Intermediate Hamiltonians for a spiked oscillator

In the continuum in three dimensions, H = −∇² + V(r) (ħ = 1, mass ½), with V(r) = r² + 0.1/r⁴. Bound the lowest level E with ℓ = 2 and with ℓ = 3, by splitting off a solvable harmonic Hamiltonian H₀ and projecting the rest on N functions. Errors, in brackets, are relative to the kinetic energy.

Bounds are rounded outwards (lower ones down, upper ones up). Errors come from the printed numbers.

Write H = H₀ + W with W > 0. By Cauchy–Schwarz, W ≥ Σ|i⟩(B⁻¹)ᵢⱼ⟨j| for any N functions, where Bᵢⱼ = ⟨i|1/W|j⟩. Bazley takes H₀'s lowest eigenstates, so the levels are bounded below by those of an N×N matrix, but capped at the first level of H₀ that is left out. Ritz's upper bound uses ⟨i|W|j⟩ in place of B⁻¹. Integrals and eigenvalues are enclosed in interval arithmetic, and errors are measured from the middle of a validated node count's interval. The tables give that matrix's lowest eigenvalue, the cap, and the resulting bounds.

For ℓ = 2, 7.025961 < E < 7.025962, with a kinetic energy near 3.47, and the next level is between 11.04007 and 11.04008, with a kinetic energy near 5.46. The base potential r² leaves W = 0.1/r⁴. H₀'s levels begin 7, 11 and 15, and its first two reduced radial functions are r³e^(−r²/2) and (1 − 2r²/7)r³e^(−r²/2). In the first, ⟨1/W⟩ = 315/2 = 157.5, whose inverse 0.00634921 replaces ⟨W⟩ = 2/75 ≈ 0.0266667. For N = 2, with normalized functions, B ≈ [[157.5000, −168.3746], [−168.3746, 427.5000]] and B⁻¹ ≈ [[0.0109668, 0.00431937], [0.00431937, 0.00404040]].
N | matrix's lowest | cap | lower | Ritz | lower, next level
1 | 7.0063 | 11 | 7.006 (0.58%) | 7.02667 (0.020%) | 11.000 (0.73%)
2 | 7.01096 | 15 | 7.010 (0.46%) | 7.02647 (0.015%) | 11.004 (0.66%)
3 | 7.0141 | 19 | 7.014 (0.34%) | 7.02637 (0.012%) | 11.009 (0.57%)
4 | 7.016399 | 23 | 7.0163 (0.28%) | 7.02631 (0.010%) | 11.013 (0.50%)
6 | 7.01929 | 31 | 7.0192 (0.19%) | 7.02623 (0.0077%) | 11.020 (0.37%)

Lowering the base to r² − 6 makes W more nearly constant, but lowers the caps. In its lowest state, ⟨1/W⟩ ≈ 0.16597326, whose inverse 6.025067 replaces ⟨W⟩ = 452/75 ≈ 6.02667. For N = 2, with normalized functions, B ≈ [[0.16597326, −0.00071110487], [−0.00071110487, 0.16564252]] and B⁻¹ ≈ [[6.025178, 0.02586614], [0.02586614, 6.037208]].
N | matrix's lowest | cap | lower | Ritz | lower, next level
1 | 7.025067 | 5 | 5.00 (58%) | 7.02667 (0.020%) | 5.00 (111%)
2 | 7.025011 | 9 | 7.02501 (0.027%) | 7.02647 (0.015%) | 9.00 (37%)
3 | 7.025036 | 13 | 7.02503 (0.027%) | 7.02637 (0.012%) | 11.0372 (0.053%)
4 | 7.025080 | 17 | 7.02508 (0.025%) | 7.02631 (0.010%) | 11.0373 (0.051%)
6 | 7.025179 | 25 | 7.02517 (0.023%) | 7.02623 (0.0077%) | 11.0375 (0.047%)
The cap sets the lower bound on E at N = 1.
The lowered base gives the better lower bound on E at N = 2, 3, 4 and 6.

For ℓ = 3, 9.0113640 < E < 9.0113641, with a kinetic energy near 4.49, and the next level is between 13.016353 and 13.016354, with a kinetic energy near 6.48. With the base r², H₀'s levels begin 9, 13 and 17, and its first two reduced radial functions are r⁴e^(−r²/2) and (1 − 2r²/9)r⁴e^(−r²/2). In the first, ⟨1/W⟩ = 495/2 = 247.5, whose inverse 0.00404040 replaces ⟨W⟩ = 2/175 ≈ 0.0114286. For N = 2, with normalized functions, B ≈ [[247.500, −233.345], [−233.345, 577.500]] and B⁻¹ ≈ [[0.00652680, 0.00263722], [0.00263722, 0.00279720]].
N | matrix's lowest | cap | lower | Ritz | lower, next level
1 | 9.00404 | 13 | 9.0040 (0.16%) | 9.011429 (0.0014%) | 13.000 (0.25%)
2 | 9.00653 | 17 | 9.0065 (0.11%) | 9.011400 (0.00080%) | 13.002 (0.22%)
3 | 9.00801 | 21 | 9.0080 (0.075%) | 9.011388 (0.00053%) | 13.005 (0.18%)
4 | 9.00894 | 25 | 9.0089 (0.055%) | 9.011382 (0.00040%) | 13.0081 (0.13%)
6 | 9.00997 | 33 | 9.0099 (0.033%) | 9.011375 (0.00024%) | 13.0112 (0.080%)

Lowering the base to r² − 6 makes W more nearly constant, but lowers the caps. In its lowest state, ⟨1/W⟩ ≈ 0.166353363, whose inverse 6.0113002 replaces ⟨W⟩ = 1052/175 ≈ 6.01143. For N = 2, with normalized functions, B ≈ [[0.166353363, −0.000292043172], [−0.000292043172, 0.166221375]] and B⁻¹ ≈ [[6.01131872, 0.0105616055], [0.0105616055, 6.01609200]].
N | matrix's lowest | cap | lower | Ritz | lower, next level
1 | 9.0113002 | 7 | 7.00 (45%) | 9.011429 (0.0014%) | 7.00 (93%)
2 | 9.0112909 | 11 | 9.011290 (0.0016%) | 9.011400 (0.00080%) | 11.00 (31%)
3 | 9.0112945 | 15 | 9.011294 (0.0016%) | 9.011388 (0.00053%) | 13.01609 (0.0041%)
4 | 9.0113004 | 19 | 9.011300 (0.0014%) | 9.011382 (0.00040%) | 13.01610 (0.0039%)
6 | 9.0113117 | 27 | 9.011311 (0.0012%) | 9.011375 (0.00024%) | 13.01614 (0.0033%)
The cap sets the lower bound on E at N = 1.
The lowered base gives the better lower bound on E at N = 2, 3, 4 and 6.